A one-dimensional cluster A₃B₃ with contact forces

The real line holds three bosons A of mass 1 and three bosons B of mass 1. H = Σpᵢ²/2mᵢ + Σgᵢⱼδ(xᵢ − xⱼ) over 15 pairs (ħ = 1), where g(AA) = −2, g(AB) = −2 and g(BB) = −1. Is A₃B₃ stable, and where is the bottom E of its spectrum?

Decimal bounds, including those on the margin of stability, are rounded outwards (lower ones down, upper ones up). Percentages come from the printed bounds.

A pair of reduced mass μ has the cusp exp(−κ|x|), with κ = −μg: κ(AA) = 2 × 1/2 = 1, κ(AB) = 2 × 1/2 = 1 and κ(BB) = 1 × 1/2 = 1/2. So A₂ is bound at −½ × 1 × 2 = −1, AB is bound at −½ × 1 × 2 = −1 and B₂ is bound at −½ × 1/2 × 1 = −1/4.

Hall–Post: the internal kinetic energy is the sum of the pairs' relative ones with weights (mᵢ + mⱼ)/6, and each weight divides that pair's energy. That gives E ≥ −3 × 1/(1/3) − 9 × 1/(1/3) − 3 × (1/4)/(1/3) = −153/4 = −38.2500.

Barta: E is at least the least Hψ/ψ of any positive ψ. The product ψ of the 15 cusps cancels every δ, and decays in each gap at the rate a = Σκ of the pairs spanning it. With vᵢ = −∂ᵢ ln ψ/mᵢ, the ten orderings up to reflection have
ordering | a | v | Hψ/ψ = −Σ½mv² | probability
AAABBB | 5, 8, 9, 7, 4 | −5, −3, −1, 2, 3, 4 | −32 | 4/49
AABABB | 5, 8, 8, 7, 4 | −5, −3, 0, 1, 3, 4 | −30 | 9/98
AABBAB | 5, 8, 8, 7, 4 | −5, −3, 0, 1, 3, 4 | −30 | 9/98
AABBBA | 5, 8, 8, 7, 5 | −5, −3, 0, 1, 2, 5 | −32 | 18/245
ABAABB | 5, 7, 8, 7, 4 | −5, −2, −1, 1, 3, 4 | −28 | 36/343
ABABAB | 5, 7, 8, 7, 4 | −5, −2, −1, 1, 3, 4 | −28 | 36/343
ABABBA | 5, 7, 8, 7, 5 | −5, −2, −1, 1, 2, 5 | −30 | 144/1715
ABBAAB | 5, 7, 8, 7, 4 | −5, −2, −1, 1, 3, 4 | −28 | 36/343
BAAABB | 4, 7, 8, 7, 4 | −4, −3, −1, 1, 3, 4 | −26 | 45/343
BAABAB | 4, 7, 8, 7, 4 | −4, −3, −1, 1, 3, 4 | −26 | 45/343
The least value, in AAABBB and AABBBA, proves E ≥ −32. The probabilities go as 1/Πa, and averaging gives E ≤ −49102/1715 ≤ −28.6309.

The v need not be a gradient. Squaring ∂ᵢ + mᵢvᵢ proves E ≥ −max Σ½mv² whenever the separation speeds of two neighbours, before and after their exchange, add up to at least −2g: 4 for AA, 4 for AB and 2 for BB. The optimum rounds to this, with v reversed and negated in mirror images.
ordering | v | Σ½mv²
AAABBB | −4.81, −2.81, −0.81, 1.81, 2.81, 3.81 | 28.6883
AABABB | −4.85, −2.85, −0.31, 1.07, 2.97, 3.97 | 28.7339
AABBAB | −4.82, −2.82, −0.19, 0.81, 2.91, 4.14 | 28.74235
AABBBA | −4.78, −2.78, −0.06, 0.94, 1.94, 4.71 | 28.70585
ABAABB | −4.89, −2.39, −0.93, 1.07, 3.06, 4.06 | 28.7406
ABABAB | −4.87, −2.31, −0.94, 0.94, 2.95, 4.24 | 28.75015
ABABBA | −4.83, −2.2, −0.92, 1.08, 2.08, 4.79 | 28.7261
ABBAAB | −4.82, −2.18, −1.18, 0.94, 2.94, 4.31 | 28.74025
BAAABB | −4.44, −2.94, −0.94, 1.06, 3.14, 4.14 | 28.6818
BAABAB | −4.4, −2.96, −0.96, 1.04, 2.96, 4.32 | 28.7744
In BAABAB, for instance, BA has 1.44 + 2.56 = 4 with ABABAB, AA has 2 × 2 = 4, AB has 2 + 2 = 4 with BABAAB, BA has 1.92 + 2.08 = 4 with BAAABB and AB has 1.36 + 2.64 = 4 with BAABBA. Hence E ≥ −28.7744.

For an upper bound, let the rate in a gap depend freely on the two groups that it separates: a = 4.9 for A–A₂B₃, 4.2 for B–A₃B₂, 7.8 for A₂–AB₃, 7.1 for AB–A₂B₂, 7.1 for B₂–A₃B, 8.7 for A₃–B₃ and 8.1 for A₂B–AB₂.
ordering | probability, rounded to sum to 1 | v | Σ½mv² | contacts Σga
AAABBB | 0.0879 | −4.9, −2.9, −0.9, 1.6, 2.9, 4.2 | 30.92 | −9.8 − 15.6 − 17.4 − 7.1 − 4.2 = −54.1
AABABB | 0.0944 | −4.9, −2.9, −0.3, 1, 2.9, 4.2 | 29.78 | −9.8 − 15.6 − 16.2 − 14.2 − 4.2 = −60
AABBAB | 0.0944 | −4.9, −2.9, −0.3, 1, 2.9, 4.2 | 29.78 | −9.8 − 15.6 − 8.1 − 14.2 − 8.4 = −56.1
AABBBA | 0.0810 | −4.9, −2.9, −0.3, 1, 2.2, 4.9 | 31.18 | −9.8 − 15.6 − 8.1 − 7.1 − 9.8 = −50.4
ABAABB | 0.1038 | −4.9, −2.2, −1, 1, 2.9, 4.2 | 28.45 | −9.8 − 14.2 − 16.2 − 14.2 − 4.2 = −58.6
ABABAB | 0.1038 | −4.9, −2.2, −1, 1, 2.9, 4.2 | 28.45 | −9.8 − 14.2 − 16.2 − 14.2 − 8.4 = −62.8
ABABBA | 0.0889 | −4.9, −2.2, −1, 1, 2.2, 4.9 | 29.85 | −9.8 − 14.2 − 16.2 − 7.1 − 9.8 = −57.1
ABBAAB | 0.1038 | −4.9, −2.2, −1, 1, 2.9, 4.2 | 28.45 | −9.8 − 7.1 − 16.2 − 14.2 − 8.4 = −55.7
BAAABB | 0.1210 | −4.2, −2.9, −1, 1, 2.9, 4.2 | 27.05 | −8.4 − 14.2 − 16.2 − 14.2 − 4.2 = −57.2
BAABAB | 0.1210 | −4.2, −2.9, −1, 1, 2.9, 4.2 | 27.05 | −8.4 − 14.2 − 16.2 − 14.2 − 8.4 = −61.4
The unrounded entries give E ≤ −28.6826, and sums of 3, 8 and 24 such functions, which lack in–out correlation between identical particles, give −28.6883, −28.6944 and −28.6958 (0.96 s).

Against E ≤ −28.6958, relative gaps are 33% for Hall–Post, 12% for Barta and 0.12% for the unrounded v, whose bound is −28.7291 (40 ms). Uncertified, the optimum's multipliers (and the trial state) give probability 0.114 (0.120) to BAABAB, 0.114 (0.120) to BAAABB and 0.102 (0.104) to ABBAAB, the trial state's three likeliest orderings, while ⟨δ⟩ is 2.24 (2.23) for AA, 2.14 (2.13) for AB and 1.85 (1.88) for BB.

The same bound on the fragments gives thresholds of at least −18.1722 for B + A₃B₂, at least −14.7808 for A + A₂B₃, −41/4 for B₂ + A₃B, at least −9.5182 for AB + A₂B₂, at least −6.8728 for A₂B + AB₂, at least −6.8600 for A₂ + AB₃ and −5 for A₃ + B₃. So A₃B₃ is stable, by at least 10.5236, or about 37% of |E|.